Delsarte–Yudin and Cohn–Woo three-point bounds for 66 particles on the sphere S⁵ with the Riesz repulsion 1/r⁴

N = 66 classical particles lie on the unit sphere in ℝ⁶, and r is the chord between two. The energy E sums 1/r⁴ over all 2145 pairs, and E₀ is its minimum.

Bounds are rounded outwards (lower ones down, upper ones up). The percentages that pairs and triples leave or close come from the printed bounds.

With t = x·y = 1 − r²/2, a pair has f(t) = 1/(2 − 2t)². The zonal polynomials of S⁵ are P₁ = t, P₂ = (6t² − 1)/5, P₃ = (8t³ − 3t)/5, P₄ = (80t⁴ − 48t² + 3)/35, P₅ = (24t⁵ − 20t³ + 3t)/7, P₆ = (112t⁶ − 120t⁴ + 30t² − 1)/21, … By the addition theorem, each structure factor S_k = 1 + (1/33) Σ_pairs P_k(t) is a sum of squares. For h = Σ c_k P_k,
E = 2178 c₀ − 33 h(1) + Σ_pairs (f − h) + 33 Σ_(k≥1) c_k S_k,
so E₀ ≥ 2178 c₀ − 33 h(1) if h ≤ f and c₁, c₂, … ≥ 0.

Where should h touch f? The uniform moments are ⟨t^j⟩ = 0, 1/6, 0, 1/16, 0, 1/32, … If S₁ to S_m vanished, a particle's 65 partners would have Σ t^j = 66⟨t^j⟩ − 1 = −1, 10, −1, 25/8, −1, 17/16, … up to j = m. Rule m, the Gauss or Radau quadrature for these sums, puts w partners at each root t of a polynomial. As f's derivatives are nonnegative, its Hermite interpolant there is an h ≤ f. Each has c_k ≥ 0, and proves E₀ ≥ 33 Σ w f. The last column is the rule's own 1 + Σ w P_(m+1)(t), which no real configuration can make negative. All entries are calculated from the unrounded t and w.
m | polynomial | t (w) | f(t) | lower bound | S_(m+1)
1 | 65t + 1 | −0.015 (65) | 0.2425 | 520 | −12
2 | (t + 1)(64t − 9) | −1 (8.89), 0.141 (56.11) | 0.06250, 0.3385 | 645 | −12
3 | 59t² + 5t − 9 | −0.435 (30.27), 0.350 (34.73) | 0.1214, 0.5926 | 800.4 | −3.5
4 | (t + 1)(72t² − 8t − 9) | −1 (2.01), −0.302 (34.96), 0.413 (28.02) | 0.06250, 0.1474, 0.7267 | 846.1 | −2.6
5 | 104t³ + 40t² − 29t − 5 | −0.688 (9.4), −0.153 (32.67), 0.457 (22.93) | 0.08771, 0.1881, 0.8467 | 870.6 | 0.78
At m = 6 the rule needs w = −1.9 at t = −1. Rule 5 has S₇ = 3.5, S₈ = 1.2, S₉ = −0.89, S₁₀ = 1.0, S₁₁ = 1.5. Imposing S_k ≥ 0 up to k = 20 gives 872.88.

For an explicit h of degree 5, round the nodes to −0.7, −0.7, −0.15, −0.15, 0.45, 0.45 (doubled where h is tangent). Calculated unrounded and shown to 4 decimals, f's divided differences are
order 0: 0.0865, 0.0865, 0.189, 0.189, 0.8264, 0.8264
order 1: 0.1018, 0.1864, 0.3288, 1.0624, 3.0053
order 2: 0.1539, 0.2588, 1.2227, 3.2382
order 3: 0.1907, 0.8381, 3.3592
order 4: 0.563, 2.1922
order 5: 1.4167
h = 0.0865 + 0.1018(t + 0.7) + 0.1539(t + 0.7)² + 0.1907(t + 0.7)²(t + 0.15) + 0.563(t + 0.7)²(t + 0.15)² + 1.4167(t + 0.7)²(t + 0.15)²(t − 0.45)
= 0.2464 + 0.453t + 0.6329t² + 1.3851t³ + 2.3339t⁴ + 1.4167t⁵
= 0.4977 + 1.2381 P₁ + 1.6944 P₂ + 1.6036 P₃ + 1.0211 P₄ + 0.4132 P₅.
Here f − h = (t + 0.7)²(t + 0.15)²(t − 0.45)² f⁽⁶⁾(ξ)/720 ≥ 0, h(1) = 6.468 and E₀ ≥ 870.

Could real particles follow rule 5? Call its shells A, B, C. The polynomials ℓ_a = Σ ℓ_ak P_k that are 1 on shell a and 0 on the others are 0.158 − 0.4955 P₁ + 1.3598 P₂, 0.4524 − 0.7099 P₁ − 2.5538 P₂, 0.3897 + 1.2053 P₁ + 1.194 P₂. Sums of their products would be uniform averages, so a pair in shell c, at t, would carry 66 Σ ℓ_ak ℓ_bk P_k(t)/n_k − ℓ_a(1)δ_bc − ℓ_b(1)δ_ac triangles with the other sides a and b, where n_k = 1, 6, 20 counts harmonics. The table uses the unrounded t and ℓ, and takes each triangle on one of its sides.
ab on c | Gram determinant | count
AA on A | −1.073 | −0.008
AB on A | −0.116 | 0.643
AC on A | 0.277 | 7.769
BB on A | 0.447 | 17.621
BC on A | 0.391 | 14.404
CC on A | −0.178 | 0.755
BB on B | 0.923 | 14.581
BC on B | 0.766 | 12.014
CC on B | 0.496 | 6.767
CC on C | 0.565 | 11.977
The count is negative for AA on A. The count is positive, although a negative determinant forbids the triangle, for AB on A and CC on A.

For three distinct particles x, y, z let u = x·y, v = x·z, p = y·z − uv and q = (1 − u²)(1 − v²). The zonal polynomials of the azimuths about x become Q₀ = 1, Q₁ = p, Q₂ = (5p² − q)/4, Q₃ = (7p³ − 3pq)/4, Q₄ = (21p⁴ − 14p²q + q²)/8, Q₅ = (33p⁵ − 30p³q + 5pq²)/8, … Averaged over triples, M_k[i, j] = 64⟨u^i v^j Q_k⟩ + ⟨u^(i+j) (1 − u²)^k⟩ is positive semidefinite, by the same addition theorem, and the Gram determinant requires q ≥ p². A semidefinite program adds this up to total degree D, and interval arithmetic verifies its bound.
D | moments | nearest shells t (w) with w > 0.06, uncertified | lower bound | seconds
10 | 66 | −0.74 (5.8), −0.43 (9.9), −0.1 (27.2), 0.46 (22.1) | no gain | 0.6
12 | 101 | −0.74 (5.8), −0.42 (9.9), −0.1 (27.2), 0.46 (22.1) | no gain | 3.5
14 | 146 | …, −0.49 (2.2), −0.38 (8.4), −0.1 (26.1), 0.2 (0.4), 0.46 (21.9) | 873.10 | 6.6
16 | 203 | …, −0.42 (8.2), −0.2 (9.7), −0.06 (18.7), 0.18 (0.4), 0.46 (21.7) | 873.53 | 34

The best of 1000 numerical descents has, numerically, 13 kinds of site, with t from −0.951 to 0.632. Its verified energy gives 873.53 ≤ E₀ ≤ 881.11. Pairs alone leave 0.93% of the upper bound. Triples close 0% of that at D = 10, 0% at D = 12, 2.7% at D = 14 and 7.9% at D = 16, leaving 0.86%.

At D = 16 the gain over pairs (uncertified) falls to 89% without q ≥ p², 92% without M₀, 32% without M₁, 20% without M₂, 20% without M₃, 66% without M₄ and 56% without M₅. These tests don't cover the other constraints. S₁ to S₉ are 0, 0.00025, 0, 0.0036, 0.00011, 1.1, 2.8, 1.2, 0.047 in the relaxed optimum (where 0 means under 10⁻⁴) and 5.1×10⁻⁶, 0.0014, 0.00012, 0.021, 0.021, 1.5, 2.4, 0.82, 0.47 in the trial. On the trial, the certificate's slack comes from penalized triangles (31%), M₅ (25%), M₄ (14%), M₃ (11%), M₂ (9%) and smaller terms (10%). No pair's slack can exceed the gap, so interval bounds on it show that a ground state has every r ≥ 0.43.